The second electron miniband of a CdTe/CdMgTe superlattice with eight layers in 10.5 nm

At zero in-plane momentum, an electron's envelope u(z) has H = −(d/dz) p (d/dz) + V, with p = (38.1/m) meV nm² for a relative mass m. These model layers repeat without end:

layer | material | d (nm) | V (meV) | m
1 | Cd0.7Mg0.3Te | 1.2 | 360 | 0.12
2 | CdTe | 2 | 0 | 0.1
3 | Cd0.7Mg0.3Te | 1.5 | 360 | 0.12
4 | CdTe | 1.5 | 0 | 0.1
5 | Cd0.9Mg0.1Te | 0.8 | 120 | 0.11
6 | Cd0.7Mg0.3Te | 0.5 | 360 | 0.12
7 | CdTe | 1.5 | 0 | 0.1
8 | Cd0.9Mg0.1Te | 1.5 | 120 | 0.11

Enclose miniband 2 for all Bloch vectors, in meV.

All bounds are rounded outwards (lower ones down, upper ones up). Widths, gaps and percentages come from the printed bounds.

A free (Neumann) cut lets u jump, so it can only lower the levels. A hard (Dirichlet) one forces u = 0, and can only raise them. Neither leaves any dependence on the Bloch vector. Cutting all eight interfaces leaves boxes with levels V + p(jπ/d)², from j = 0 if free and j = 1 if hard. Here p ≈ 317.50, 381.00, 317.50, 381.00, 346.364, 317.50, 381.00, 346.364 and pπ²/d² ≈ 2176.1, 940.08, 1392.7, 1671.3, 5341.4, 12534, 1671.3, 1519.3. Rounded outwards, the free levels start 0, 0, 0 and the hard ones 941, 1640, 1672.

Cutting through the middles of layers 1, 3 and 6 leaves three wells.

between layers | lowest free levels ≥ | lowest hard levels ≤
1 and 3 | 125.7 | 331.4, 1343.3
3 and 6 | 122.7, 563.1 | 350.4
6 and 1 | 104.0, 424.5 | 304.1, 1005.5

Sorted, these put miniband 2 in [122.7, 331.4] and miniband 3 above 125.7, which doesn't separate them.

Each level is certified by a count. A layer's solution with end values u and w gives ⟨H − E⟩ = a(u² + w²) − 2buw, where q = √(|E − V|/p), a = pq cot qd and b = pq/sin qd (hyperbolic if E < V). Adding these forms gives an exact Schur complement, a cyclic matrix in which neighbouring interfaces couple by −b (the last by +b if u is antiperiodic). So the levels below E number Σ ⌊qd/π⌋, over layers with E > V, plus that matrix's negative pivots (Wittrick–Williams).

By Floquet theory the bottom of miniband 2 is the second antiperiodic level. At E = 165.1, with p and q unrounded in the later columns:

layer | E − V | q | qd | a | b
1 | −194.9 | 0.7835 | 0.940 | 338.30450 | 229.27971
2 | 165.1 | 0.6583 | 1.317 | 65.17369 | 259.13454
3 | −194.9 | 0.7835 | 1.175 | 301.18085 | 169.79150
4 | 165.1 | 0.6583 | 0.987 | 165.53211 | 300.50621
5 | 45.1 | 0.3608 | 0.289 | 420.86053 | 439.02686
6 | −194.9 | 0.7835 | 0.392 | 667.15578 | 619.04449
7 | 165.1 | 0.6583 | 0.987 | 165.53211 | 300.50621
8 | 45.1 | 0.3608 | 0.541 | 207.90600 | 242.58174

From the interface before layer 1, the diagonal is 546.21050, 403.47819, 366.35454, 466.71296, 586.39264, 1088.01631, 832.68789, 373.43811 and the corner entry 242.58174. These rounded entries have pivots 546, 307, 148, 272, 254, 329, −332, 0.020, of the same signs as the exact ones, so the count is 0 + 1 = 1 and the bottom is above 165.1.

The top of miniband 2 is the second periodic level. At E = 217.8:

layer | E − V | q | qd | a | b
1 | −142.2 | 0.6692 | 0.803 | 319.16 | 238.15
2 | 217.8 | 0.7561 | 1.512 | 16.91 | 288.56
3 | −142.2 | 0.6692 | 1.004 | 278.41 | 179.89
4 | 217.8 | 0.7561 | 1.134 | 134.45 | 317.90
5 | 97.8 | 0.5314 | 0.425 | 406.55 | 446.27
6 | −142.2 | 0.6692 | 0.335 | 658.52 | 623.30
7 | 217.8 | 0.7561 | 1.134 | 134.45 | 317.90
8 | 97.8 | 0.5314 | 0.797 | 179.80 | 257.30

From the interface before layer 1, the diagonal is 498.96, 336.07, 295.32, 412.86, 541.00, 1065.07, 792.97, 314.25 and the corner entry −257.30. These rounded entries have pivots 499, 222, −79.1, 822, 418, 589, 133, −1.2, of the same signs as the exact ones, so the count is 0 + 2 = 2 and the top is below 217.8.

Bisecting on the same count gives the levels for each choice of cut:

cut at | bottom ≥ | top ≤ | excess over the last row's width | time
every interface | 0 | 1640 | 3017% | –
every barrier | 122.7 | 331.4 | 297% | 0.4 s
middle of layer 1 only | 154.0 | 233.1 | 50% | 0.1 s on average
middle of layer 2 only | 165.1 | 259.0 | 78% | –
middle of layer 3 only | 158.3 | 232.2 | 40% | –
middle of layer 4 only | 159.1 | 219.0 | 14% | –
middle of layer 5 only | 132 | 234 | 94% | –
middle of layer 6 only | 138 | 258 | 128% | –
middle of layer 7 only | 133 | 244 | 111% | –
middle of layer 8 only | 163.4 | 220.2 | 7.9% | –
no cut | 165.10 | 217.72 | – | 77 ms

With no cut, the bottom is also at most 165.11 and the top at least 217.71, so the width lies in [52.60, 52.62]. Miniband 1 ends in [132.65, 132.66], so the gap below lies in [32.44, 32.46]. Miniband 3 starts in [259.55, 259.56], so the gap above lies in [41.83, 41.85].